A strict-correlation bound on the ground state of six electrons hopping on 6 sites in a row

A finite lattice model has six spin-½ electrons, at most two per site. The sites are at A 0, B 1, C 2, D 3, E 4, F 5. The Coulomb pair energy 36/r is rounded to w = 36, 18, 12, 9, 7 at distances r = 1, 2, 3, 4, 5. A pair on one site has w = 50. With n_i counting the particles on site i, the Hamiltonian is Ĥ = T + W, where W is the total repulsion and T hops with amplitude −t = −5 along the bonds AB, BC, CD, DE, EF. E₀ is its lowest eigenvalue.

Bounds are rounded outwards (lower ones down, upper ones up). Gaps come from the printed numbers.

The pair energies are
   A  B  C  D  E  F
A 50 36 18 12  9  7
B    50 36 18 12  9
C       50 36 18 12
D          50 36 18
E             50 36
F                50

Upper bounds. Without hopping, the best configuration (list of occupied sites) is AACDFF, with repulsion 284, so E₀ ≤ 284. A trial vector from diagonalizing 400 states of least |S_z| gives E₀ ≤ 269.76, with ⟨n⟩ = A 1.82, B 0.24, C 0.94, D 0.94, E 0.24, F 1.82. Gaps are relative to the 14.24 that hopping gains.

Lower bounds. For any potential u, Ĥ = (T + Σ u_i n_i) + (W − Σ u_i n_i). The first part describes free fermions, and is at least the sum of its lowest filled levels, which are rounded down here. The second is classical, and is at least its minimum over the 141 configurations.
1. Take u = 0. The filled levels sum to −2·9.01 − 2·6.24 − 2·2.23 = −34.96. The classical minimum is 284, at AACDFF. So E₀ ≥ 249.04 (gap 146%).
2. Take the mean field of the trial occupations, Σ_{j≠i} w_ij ⟨n_j⟩ + 25⟨n_i⟩, rounded and shifted: u = (0, 45, 28, 28, 45, 0). The filled levels sum to −2·0.57 − 2·0.56 + 2·21.96 = 41.66. The classical minimum is 358 − 208 = 150, at ABBDEE (tied with BBCEEF). So E₀ ≥ 191.66 (gap 548%).
3. Maximize over u, which is Kohn–Sham theory with the strictly correlated functional, and round: u = (0, 14, 8, 8, 14, 0). The filled levels sum to −2·2.20 − 2·1.78 + 2·1.98 = −4.00. The classical minimum is 298 − 30 = 268, at AACDEF (tied with AACDFF, ABBDEF, ABCDFF and ABCEEF). So E₀ ≥ 264.00 (gap 40%).

Before u is rounded, mixtures of the free ground states and of the classical minima share one density, A 1.81, B 0.28, C 0.91, D 0.91, E 0.28, F 1.81 (uncertified). The determinant of the filled levels is itself a trial state, with energy at most 273.4. The gap of 5.76 has two sources: the trial vector lies 2.30 above step 3's sum of levels and 3.46 above its classical minimum. Eight of the vector's likeliest configurations are
configuration | repulsion W | Σu | W − Σu above its minimum | probability
AACDFF | 284 | 16 | 0 | 0.468
ABCDFF | 298 | 30 | 0 | 0.093
AACDEF | 298 | 30 | 0 | 0.093
AACCFF | 298 | 16 | 14 | 0.063
AADDFF | 298 | 16 | 14 | 0.063
AABDFF | 296 | 22 | 6 | 0.037
AACEFF | 296 | 22 | 6 | 0.037
AACCEF | 300 | 30 | 2 | 0.027

Changing the hopping, with u optimized anew and each gap relative to that hopping's gain:
t | E₀ ≥, with u = 0 | E₀ ≥, best u | E₀ ≤ | gap
1 | 277.0 | 281.48 | 283.28 | 250%
2 | 270.0 | 278.04 | 281.22 | 114%
5 | 249.0 | 264.00 | 269.76 | 40%
8 | 228.0 | 246.90 | 254.35 | 25%
20 | 144.2 | 168.55 | 181.17 | 12%
80 | −275.1 | −247.23 | −226.48 | 4.1%